The order of the low levels of He₂H₃⁵⁺ (centred tetrahedron, R = 1.5 bohr)

Two electrons move in the continuum around fixed nuclei: He(1), He(2), H(2) and H(3) form a regular tetrahedron, at a distance R from H(1) at its centre, where R = 1.5. In atomic units Ĥ = h₁ + h₂ + 1/r₁₂, with h = −∇²/2 − 1/r_H(1) − 2/r_He(1) − 2/r_He(2) − 1/r_H(2) − 1/r_H(3). Energies omit the nuclear repulsion, 2·1/1.5 + 2·2/1.5 + 1/2.4495 + 4·2/2.4495 + 4/2.4495 ≈ 9.307. The point group is C2v, with H(1) at (0, 0, −0.25), He(1) at (1.22, 0, 0.62) and H(2) at (0, −1.22, −1.11) and the others placed by symmetry. Levels are numbered 1¹A₁, 2¹A₁, … in each sector. How much of their order can be proved?

Bounds are rounded outwards (lower ones down, upper ones up). Gaps come from the printed numbers.

The states of h below −1.21 are counted by the eigenvalues above 1 of its Birman–Schwinger kernel. Expanding that in 1925 Sturmians, with a bound on the rest, shows that eigenvalue number 27 is at most 0.979, so there are only 26: 11×a₁ + 6×b₁ + 6×b₂ + 3×a₂. Gaussian orbitals |i⟩ approximate those, and 3×b₁ + 4×a₁ + b₂ + a₂ more allow for correlation. Bounds on their residuals prove h ≥ Σ eᵢ|i⟩⟨i| − 1.21(1 − P), where P projects on all 35. These are the main ones used below, with their radius about the centre of charge, their mean inverse distance from each kind of centre (which shows where they sit) and their e:

orbital | √⟨r²⟩ | ⟨1/r_H(1)⟩ | ⟨1/r_He(1)⟩ | ⟨1/r_H(2)⟩ | e
1a₁ | 1.26 | 1.04 | 1.01 | 0.51 | −4.668
1b₁ | 1.51 | 0.69 | 1.27 | 0.42 | −4.218
2a₁ | 1.48 | 1.06 | 0.79 | 0.68 | −3.558
1b₂ | 1.70 | 0.73 | 0.51 | 0.77 | −3.059
3a₁ | 1.8 | 0.83 | 0.65 | 0.55 | −2.694
4a₁ | 2.1 | 0.64 | 0.55 | 0.50 | −2.406
2b₁ | 2.0 | 0.64 | 0.57 | 0.52 | −2.378

Without repulsion a configuration has its bare energy, the sum of its e. A state with an electron outside P is only known to lie above −4.668 − 1.21 = −5.878, a ceiling on every bound from these orbitals. Bazley's projection restores part of the repulsion: by Cauchy–Schwarz, 1/r₁₂ is at least the operator that is (Q r₁₂ Q)⁻¹ on a set Q of configurations and 0 elsewhere, so that replacement lowers every level. Here Q holds all 1225 products, and the true Ĥ in the same space gives upper bounds (49 s). Each gap is relative to the level's distance below the one-electron ion at −4.665.

level | leading configuration (uncertified) | its bare energy | lower | upper | gap
1¹A₁ | (1a₁)² 91% | −4.668 − 4.668 = −9.336 | −8.639 | −8.611 | 0.71%
1³B₁ | 1a₁ 1b₁ 99% | −4.668 − 4.218 = −8.886 | −8.403 | −8.391 | 0.32%
1¹B₁ | 1a₁ 1b₁ 89% | −4.668 − 4.218 = −8.886 | −7.972 | −7.914 | 1.8%
2¹A₁ | (1b₁)² 54% | −4.218 − 4.218 = −8.436 | −7.769 | −7.734 | 1.1%
1³A₁ | 1a₁ 2a₁ 98% | −4.668 − 3.558 = −8.226 | −7.687 | −7.672 | 0.50%
3¹A₁ | 1a₁ 2a₁ 55% | −4.668 − 3.558 = −8.226 | −7.376 | −7.293 | 3.2%
2³B₁ | 1b₁ 2a₁ 98% | −4.218 − 3.558 = −7.776 | −7.280 | −7.266 | 0.54%
1³B₂ | 1a₁ 1b₂ 98% | −4.668 − 3.059 = −7.727 | −7.230 | −7.212 | 0.71%
1¹B₂ | 1a₁ 1b₂ 95% | −4.668 − 3.059 = −7.727 | −7.165 | −7.131 | 1.4%
2¹B₁ | 1b₁ 2a₁ 79% | −4.218 − 3.558 = −7.776 | −7.088 | −7.031 | 2.4%
2³A₁ | 1a₁ 3a₁ 96% | −4.668 − 2.694 = −7.362 | −6.852 | −6.826 | 1.2%
1³A₂ | 1b₁ 1b₂ 97% | −4.218 − 3.059 = −7.277 | −6.807 | −6.791 | 0.75%
1¹A₂ | 1b₁ 1b₂ 94% | −4.218 − 3.059 = −7.277 | −6.806 | −6.790 | 0.75%
4¹A₁ | 1a₁ 3a₁ 81% | −4.668 − 2.694 = −7.362 | −6.736 | −6.651 | 4.3%
3³A₁ | 1a₁ 4a₁ 96% | −4.668 − 2.406 = −7.074 | −6.595 | −6.579 | 0.84%
3³B₁ | 1a₁ 2b₁ 94% | −4.668 − 2.378 = −7.046 | −6.567 | −6.551 | 0.85%
5¹A₁ | 1a₁ 4a₁ 80% | −4.668 − 2.406 = −7.074 | −6.551 | −6.527 | 1.3%

The same calculation puts every other level at −6.510 or above, so exactly 9·1 + 8·3 = 33 states lie lower, counting each level's spin and spatial degeneracy. The proved order is 1¹A₁ < 1³B₁ < 1¹B₁ < 2¹A₁ < 1³A₁ < 3¹A₁ < 2³B₁ < 1³B₂ < 1¹B₂ < 2¹B₁ < 2³A₁ < {1³A₂, 1¹A₂} < 4¹A₁ < 3³A₁ < {3³B₁, 5¹A₁}, with overlapping enclosures in braces. Repulsion puts 1¹A₂ below 4¹A₁, although 1b₁ 1b₂ starts 0.085 above 1a₁ 3a₁.

Separate Temple–Lehmann bounds with correlated Gaussians narrow 1¹A₁ to [−8.615087, −8.614623], 1³B₁ to [−8.392275, −8.392113], 1¹B₁ to [−7.921293, −7.920769], 2¹A₁ to [−7.7395, −7.7380] and 3¹A₁ to [−7.3074, −7.3033].

Where one configuration makes up at least half of both a triplet and a singlet of the same symmetry, the best of these enclosures test Hund's rule. The means are those of the pure configuration in each spin:

configuration | levels | ⟨r₁₂⟩ | ⟨1/r₁₂⟩ | singlet − triplet | lower level
1a₁ 1b₁ | 1³B₁, 1¹B₁ | 2.21, 1.22 | 0.502, 1.12 | [0.470820, 0.471506] | triplet
1a₁ 2a₁ | 1³A₁, 3¹A₁ | 2.00, 1.65 | 0.567, 0.856 | [0.3646, 0.3837] | triplet
1b₁ 2a₁ | 2³B₁, 2¹B₁ | 2.21, 1.81 | 0.516, 0.796 | [0.178, 0.249] | triplet
1a₁ 1b₂ | 1³B₂, 1¹B₂ | 2.15, 1.93 | 0.528, 0.648 | [0.047, 0.099] | triplet
1a₁ 3a₁ | 2³A₁, 4¹A₁ | 2.11, 1.98 | 0.556, 0.741 | [0.090, 0.201] | triplet
1b₁ 1b₂ | 1³A₂, 1¹A₂ | 2.26, 2.24 | 0.501, 0.529 | [−0.015, 0.017] | undecided
1a₁ 4a₁ | 3³A₁, 5¹A₁ | 2.27, 2.19 | 0.508, 0.599 | [0.028, 0.068] | triplet